A one-dimensional complex A₂B with contact forces

The real line holds two bosons A of mass 5 and charge −1 and one particle B of mass 4 and charge 2. H = Σpᵢ²/2mᵢ + Σgᵢⱼδ(xᵢ − xⱼ) over three pairs (ħ = 1), with the charges' products g(AA) = 1 and g(AB) = −2. Is A₂B stable, and where is the bottom E of its spectrum?

Decimal bounds, including those on the margin of stability, are rounded outwards (lower ones down, upper ones up). Percentages come from the printed bounds.

A pair of reduced mass μ has the cusp exp(−κ|x|), with κ = −μg: κ(AA) = −1 × 5/2 = −5/2 and κ(AB) = 2 × 20/9 = 40/9. So AB is bound at −½ × 40/9 × 2 = −40/9.

Hall–Post: the internal kinetic energy is the sum of the pairs' relative ones with weights (mᵢ + mⱼ)/14, and each weight divides that pair's energy. Dropping the AA repulsion leaves E ≥ −2 × (40/9)/(9/14) = −1120/81 ≥ −13.8272.

Barta: E is at least the least Hψ/ψ of any positive ψ. The product ψ of the three cusps cancels every δ, and decays in each gap at the rate a = Σκ of the pairs spanning it. With vᵢ = −∂ᵢ ln ψ/mᵢ, the two orderings up to reflection have
ordering | a | v | Hψ/ψ = −Σ½mv² | probability
AAB | 35/18, 80/9 | −7/18, −25/18, 20/9 | −245/648 − 3125/648 − 800/81 = −4885/324 | 7/23
ABA | 35/18, 35/18 | −7/18, 0, 7/18 | −245/648 − 245/648 = −245/324 | 16/23
The least value, in AAB, proves E ≥ −4885/324 ≥ −15.0772. The probabilities go as 1/Πa, halved for ABA with no separate mirror image, and averaging gives E ≤ −4235/828 ≤ −5.1147.

The v need not be a gradient. Squaring ∂ᵢ + mᵢvᵢ proves E ≥ −max Σ½mv² whenever the separation speeds of two neighbours, before and after their exchange, add up to at least −2g: −2 for AA and 4 for AB. The optimum rounds to this, with v reversed and negated in mirror images.
ordering | v | Σ½mv²
AAB | −0.13, −1.13, 1.58 | 8.2273
ABA | −1.29, 0, 1.29 | 8.3205
In AAB, for instance, AA has 2 × (−1) = −2 and AB has 2.71 + 1.29 = 4 with ABA. Hence E ≥ −8.3205.

For an upper bound, let the rate in a gap depend freely on the two groups that it separates: a = 3.9 for A–AB and 7.8 for B–A₂.
ordering | probability | v | Σ½mv² | contacts Σga
AAB | 0.5000 | −0.78, −0.78, 1.95 | 10.65 | 3.9 − 15.6 = −11.7
ABA | 0.5000 | −0.78, 0, 0.78 | 3.042 | −7.8 − 7.8 = −15.6
The unrounded entries give E ≤ −6.8055, and sums of 3, 8 and 24 such functions, with identical particles told apart and then symmetrized, give −7.1055, −7.1761 and −7.1839 (0.60 s).

Against E ≤ −7.1839, relative gaps are 92% for Hall–Post, 110% for Barta and 15% for the unrounded v, whose bound is −8.2580 (6 ms). Dropping the AA repulsion lowers that to −9.707. Uncertified, the optimum's multipliers (and the trial state) give probability 0.670 (0.548) to AAB and 0.330 (0.452) to ABA, while ⟨δ⟩ is 0.44 (1.63) for AA and 4.24 (4.00) for AB.

Thresholds are −40/9 for A + AB and 0 for B + A₂. So A₂B is stable, by at least 2.7394 and at most 3.8136, against A + AB.